Two-sided bounds on the three lowest D° levels of charges −1, −1/2, +3 with masses 2, 1, ∞

Particles 1, 2 and 3 have charges −1, −1/2, +3 and masses 2, 1, ∞, and move in continuous space. With ħ = 1,
H = p₁²/4 + p₂²/2 − 3/r₁ − 1.5/r₂ + 0.5/r₁₂,
where r₁ and r₂ are measured from particle 3.
The D° sector has L = 2 and odd parity. It has no s orbitals, so its continuum starts at E∞ = −2.25, the 2p energy of the pair (1, 3). Enclose its lowest levels E₁ ≤ E₂ ≤ E₃, relative to the binding energies Bₖ = E∞ − Eₖ.

Bounds and the final ranges are rounded outwards (lower ends down, upper ends up). Gaps, shortfalls and percentages in the text come from the printed numbers, unless stated otherwise.

Dropping the repulsion. Removing the positive term 0.5/r₁₂ lowers every level and leaves the hydrogenic energies −9/n₁² − 1.125/n₂², of which those with both particles above 2p lie in the continuum. So E₁ ≥ −2.37500 (2p3d), E₂ ≥ −2.32032 (2p4d), E₃ ≥ −2.29500 (2p5d) and E₄ ≥ −2.28125 (2p6d). Particle 1's orbital is named first, and the two are coupled to L = 2. The radial functions begin 2p ∝ r₁ exp(−3r₁), 3d ∝ r₂² exp(−0.5r₂), 4d ∝ r₂²(1 − 0.125r₂) exp(−0.375r₂), 5d ∝ r₂²(1 − 0.2r₂ + 0.00857r₂²) exp(−0.3r₂) and 6d ∝ r₂²(1 − 0.25r₂ + (1/56)r₂² − 3.72e-4r₂³) exp(−0.25r₂).

Bazley's projection. Part of the repulsion can be put back: summed over the lowest j of these states, Cauchy–Schwarz gives 1/r₁₂ ≥ Σ |m⟩(D⁻¹)ₘₙ⟨n| with Dₘₙ = ⟨m|r₁₂|n⟩. For 2p3d, 2p4d, 2p5d and 2p6d,
D ≈ [7.06, −2.24, −0.877, −0.514; −2.24, 14.0, −4.11, −1.61; −0.877, −4.11, 23.0, −6.33; −0.514, −1.61, −6.33, 34.0],
0.5D⁻¹ ≈ [0.0764, 0.0144, 0.00632, 0.00302; 0.0144, 0.0411, 0.00895, 0.00383; 0.00632, 0.00895, 0.0250, 0.00517; 0.00302, 0.00383, 0.00517, 0.0159],
whose diagonal keeps 92%, 88%, 84% and 77% of their mean repulsions 0.0826, 0.0466, 0.0299 and 0.0207. Adding such a matrix, unrounded, to the j energies and diagonalizing gives the bounds below, for some of the j tried. States left out keep their energies, and are named in brackets where they set a bound.
j | up to | E₁ ≥ | E₂ ≥ | E₃ ≥ | E₄ ≥
1 | 2p3d | −2.32032 (2p4d) | −2.30414 | −2.29500 (2p5d) | −2.28125 (2p6d)
2 | 2p4d | −2.30638 | −2.29500 (2p5d) | −2.28125 (2p6d) | −2.27675
3 | 2p5d | −2.30635 | −2.28166 | −2.28125 (2p6d) | −2.27296 (2p7d)
4 | 2p6d | −2.30633 | −2.28166 | −2.27296 (2p7d) | −2.27021
5 | 2p7d | −2.30632 | −2.28166 | −2.27023 | −2.26758 (2p8d)
6 | 2p8d | −2.30631 | −2.28165 | −2.27023 | −2.26403
14 | 2p16d | −2.30628 | −2.28164 | −2.27022 | −2.26403

Temple and Lehmann. Take the bound on E₄ as ρ = −2.26403. No level lies between E₃ and ρ, so (H − E₃)(H + 2.26403) ≥ 0. Any ψ with ⟨H⟩ < −2.26403 and variance σ² then gives E₃ ≥ ⟨H⟩ − σ²/(−2.26403 − ⟨H⟩). Temple's bound uses the third Rayleigh–Ritz function, and Lehmann's the function that maximizes the right-hand side, among
ψ = [Aw₂P(Ω) + Aw₁P(Ω − 2)] exp(−3r₁ − 0.2r₂) + [Aw₂P(Ω − 2) + Aw₁P(Ω − 3)] exp(−3r₁ − 0.77r₂) + [Aw₂P(Ω − 1) + Aw₁P(Ω − 2)] exp(−3.5r₁ − 3.5r₂),
where wⱼ = xⱼ + iyⱼ, A = w₁z₂ − z₁w₂, and each P(n) is any polynomial of degree n in r₁, r₂, r₁₂ (absent for n < 0). For φ = Aw₂ exp(−3r₁ − 0.2r₂), with θᵢ the angle at particle i,
Hφ/φ ≈ −2.27 − 0.9/r₂ + 0.5/r₁₂,
[H, r₁₂]φ/φ ≈ −4/r₁₂ + 1.5 cos θ₁ + 0.2 cos θ₂ + w₁/(w₂r₁₂),
so a factor 1 + (1/6)r₁₂ cancels φ's pole at r₁₂ = 0. The table gives the Ritz upper bound, that function's variance, the two lower bounds, and the gap from Lehmann to Ritz.
Ω | terms | Ritz | σ² | Temple | Lehmann | gap/B₃ | seconds
1 | 5 | −0.784 | 0.453 | – | – | – | 0.02
2 | 17 | −2.27004 | 5.43e-6 | −2.27095 | −2.27083 | 0.039 | 0.08
3 | 43 | −2.270047 | 8.22e-7 | −2.27019 | −2.27016 | 0.0056 | 0.2
4 | 89 | −2.270047858 | 4.54e-8 | −2.2700555 | −2.2700524 | 2.3e-4 | 0.4
5 | 161 | −2.270047865 | 2.65e-9 | −2.27004831 | −2.27004816 | 1.5e-5 | 1
6 | 265 | −2.2700478655 | 2.22e-10 | −2.270047903 | −2.270047886 | 1.0e-6 | 4
Up to Ω = 1 the Ritz value exceeds −2.26403, so no lower bound is given. Interval arithmetic certifies −2.270047886 ≤ E₃ ≤ −2.2700478655, and the upper bound gives the scale B₃ ≈ 0.02005.

A certificate of 10 terms:
ψ = (1 − 0.1337r₂ − 0.0002539r₁₂ + 0.003842r₂² − 0.00000009489r₁r₂ + 0.0000001331r₁₂³) Aw₂ exp(−3r₁ − 0.2r₂) + (−0.07085r₂ + 0.08659r₁₂) Aw₂ exp(−3r₁ − 0.77r₂) + (−0.01689) Aw₁ exp(−3r₁ − 0.77r₂) + (0.5198r₂r₁₂) Aw₂ exp(−3.5r₁ − 3.5r₂)
has ⟨H⟩ ≈ −2.270048 and σ² ≈ 7.87e-7. Subtracting 7.87e-7/0.006018 gives E₃ ≥ −2.27018, which is 0.0066 B₃ short of the upper bound. Refitting without each term in turn, with unrounded coefficients, multiplies the shortfall by 68, 75, 1.2, 83, 1.0, 1.1, 1.3, 5.3, 1.1, 1.1.

Lehmann's bound on E₃ at Ω = 4, with other proved values of ρ, each rounded down, and its shortfall from the upper bound −2.2700478655:
level that ρ bounds, and how | ρ | E₃ ≥ | shortfall/B₃
E₄, Bazley, j = 5 | −2.26758 | −2.2700590 | 5.6e-4
E₄, as above | −2.26403 | −2.2700524 | 2.3e-4
Lehmann's method can also skip a level. Bazley gives E₅ ≥ −2.26029, and if (H − E)(H + 2.26029) is negative on a two-dimensional space, then two levels lie in between, so E₃ > E. At Ω = 4 that gives E₃ ≥ −2.2700507, and cuts the shortfall from 2.3e-4 to 1.4e-4 B₃.
Taking E∞ for ρ, as if no level lay between, would return −2.2636, which exceeds the upper bound and is false.

Level 2. The lower bound on E₃, rounded down, now serves as ρ = −2.2701, with
ψ = [Aw₂P(Ω) + Aw₁P(Ω − 2)] exp(−3r₁ − 0.33r₂) + [Aw₂P(Ω − 1) + Aw₁P(Ω − 2)] exp(−3.5r₁ − 3.5r₂). Its first term has Hφ/φ ≈ −2.30445 − 0.51/r₂ + 0.5/r₁₂.
Ω | terms | Ritz | σ² | Temple | Lehmann | gap/B₂ | seconds
1 | 5 | −2.27479 | 4.02e-4 | −2.361 | −2.307 | 1.0 | 0.02
2 | 16 | −2.28060 | 9.12e-5 | −2.2893 | −2.2832 | 0.083 | 0.07
3 | 38 | −2.28127 | 2.26e-5 | −2.2833 | −2.28159 | 0.010 | 0.1
4 | 75 | −2.281337 | 4.40e-6 | −2.28173 | −2.281412 | 0.0024 | 0.3
5 | 131 | −2.281343 | 7.17e-7 | −2.281407 | −2.281361 | 5.7e-4 | 0.8
6 | 210 | −2.2813433 | 1.25e-7 | −2.281355 | −2.2813471 | 1.2e-4 | 3
At Ω = 2, by the unrounded values, Lehmann gives up about 2.8e-4 in ⟨H⟩ to cut σ² from 9.12e-5 to 2.91e-5. So −2.2813471 ≤ E₂ ≤ −2.2813433, and the upper bound gives the scale B₂ ≈ 0.03134.

A certificate of 9 terms:
ψ = (1 − 0.032r₂ + 0.019r₁₂ − 0.0012r₁r₂ + 0.0013r₁r₁₂ − 0.0013r₁₂² − 0.00043r₂³ − 0.0000011r₁r₂r₁₂ + 0.000026r₁₂³) Aw₂ exp(−3r₁ − 0.33r₂)
has ⟨H⟩ ≈ −2.281116 and σ² ≈ 8.09e-6. Subtracting 8.09e-6/0.011016 gives E₂ ≥ −2.28186, which is 0.016 B₂ short of the upper bound. Refitted without each term in turn, the shortfall grows by factors of 16, 1.9, 1.9, 1.1, 1.1, 1.6, 56, 1.0, 1.3. With so few terms the bound is still weaker than Bazley's −2.28164.

Where the slack in E₂ is. By quadrature, each range of the larger distance holds these shares of the Ritz function's probability and variance:
max(r₁, r₂) | probability at Ω = 4 | σ² at Ω = 2 | σ² at Ω = 4
below 0.3 | < 0.1% | 1.5% | 7.4%
0.3 to 3 | 0.3% | 65.7% | 72.4%
3 to 20 | 39.8% | 25.8% | 16.1%
20 to 50 | 59.9% | 7.0% | 4.0%
above 50 | < 0.1% | < 0.1% | 0.1%

Level 1. The lower bound on E₂, rounded down, now serves as ρ = −2.2814, with
ψ = [Aw₂P(Ω) + Aw₁P(Ω − 2)] exp(−3r₁ − 0.56r₂) + [Aw₂P(Ω − 1) + Aw₁P(Ω − 2)] exp(−3.5r₁ − 3.5r₂). Its first term has Hφ/φ ≈ −2.4068 + 0.18/r₂ + 0.5/r₁₂.
Ω | terms | Ritz | σ² | Temple | Lehmann | gap/B₁ | seconds
0 | 1 | −2.280 | 0.00315 | – | – | – | 0.01
1 | 5 | −2.301 | 9.43e-4 | −2.350 | −2.319 | 0.32 | 0.02
2 | 16 | −2.3048 | 4.04e-4 | −2.323 | −2.3068 | 0.036 | 0.08
3 | 38 | −2.30562 | 1.24e-4 | −2.3108 | −2.30588 | 0.0047 | 0.2
4 | 75 | −2.305755 | 2.57e-5 | −2.3069 | −2.305787 | 5.7e-4 | 0.5
5 | 131 | −2.3057738 | 3.90e-6 | −2.30594 | −2.3057772 | 6.1e-5 | 1
6 | 210 | −2.30577585 | 4.99e-7 | −2.305797 | −2.30577620 | 6.3e-6 | 3
Up to Ω = 0 the Ritz value exceeds −2.2814, so no lower bound is given. At Ω = 2, by the unrounded values, Lehmann gives up about 7.1e-4 in ⟨H⟩ to cut σ² from 4.04e-4 to 5.87e-5. So −2.30577620 ≤ E₁ ≤ −2.30577585, and the upper bound gives the scale B₁ ≈ 0.05578.

A certificate of 8 terms:
ψ = (1 + 0.27r₂ + 0.072r₁₂ − 0.019r₁r₂ + 0.019r₁r₁₂ − 0.0067r₁₂² + 0.0055r₂³ + 0.00024r₁₂³) Aw₂ exp(−3r₁ − 0.56r₂)
has ⟨H⟩ ≈ −2.305322 and σ² ≈ 1.50e-5. Subtracting 1.50e-5/0.023922 gives E₁ ≥ −2.30595, which is 0.0031 B₁ short of the upper bound. Refitted without each term in turn, the shortfall grows by factors of 27, 15, 1.9, 1.8, 1.8, 1.4, 70, 1.2.

What mattered for E₁. With the space at Ω = 4 restricted in one way at a time, the unrounded bounds lie this far from the unrounded Ritz value at Ω = 6, in units of B₁:
restriction | terms | Ritz above | Lehmann below
full space | 75 | 3.6e-4 | 2.0e-4
without exp(−3.5r₁ − 3.5r₂) | 45 | 5.2e-4 | 3.3e-4
no r₁₂ in P | 37 | 5.3e-4 | 0.013
even powers of r₁₂ in P | 49 | 3.7e-4 | 0.0019
P linear in r₁₂ | 59 | 3.6e-4 | 3.0e-4
P quadratic in r₁₂ | 70 | 3.6e-4 | 2.0e-4
only the factor Aw₂ | 55 | 3.6e-4 | 4.5e-4
exact cusps for each factor and exponential | 46 | 4.4e-4 | 0.0014

Bazley's slack. At j = 14, with an eigenvector of about 0.885 2p3d − 0.463 2p4d − 0.043 2p5d − 0.023 2p6d + …, the bound E₁ ≥ −2.30628 falls short of the best upper bound by 0.0090 B₁. By the unrounded bounds, adding the single state 3p3d recovers 0.39% of the shortfall, 3d3p 2.5%, 3p4d 0.0074%, 3d4p 0.0028%, 3d4f 7.7% and 4p3d 0.036%. These gains needn't add, and these states together recover 11%.

What follows. Far out, particle 2 feels −1/r, so B = 0.5/ν² defines an effective quantum number ν. The last 3 columns show how far each lower bound falls short of the best upper one, divided by that level's scale.
k | Bₖ | ν | no repulsion | Bazley | Lehmann
1 | 0.05577585 to 0.05577620 | 2.9940 to 2.9941 | 1.2 | 0.0090 | 6.3e-6
2 | 0.0313433 to 0.0313471 | 3.9938 to 3.9941 | 1.2 | 0.0095 | 1.2e-4
3 | 0.0200478655 to 0.0200478860 | 4.9940 to 4.9941 | 1.2 | 0.0086 | 1.0e-6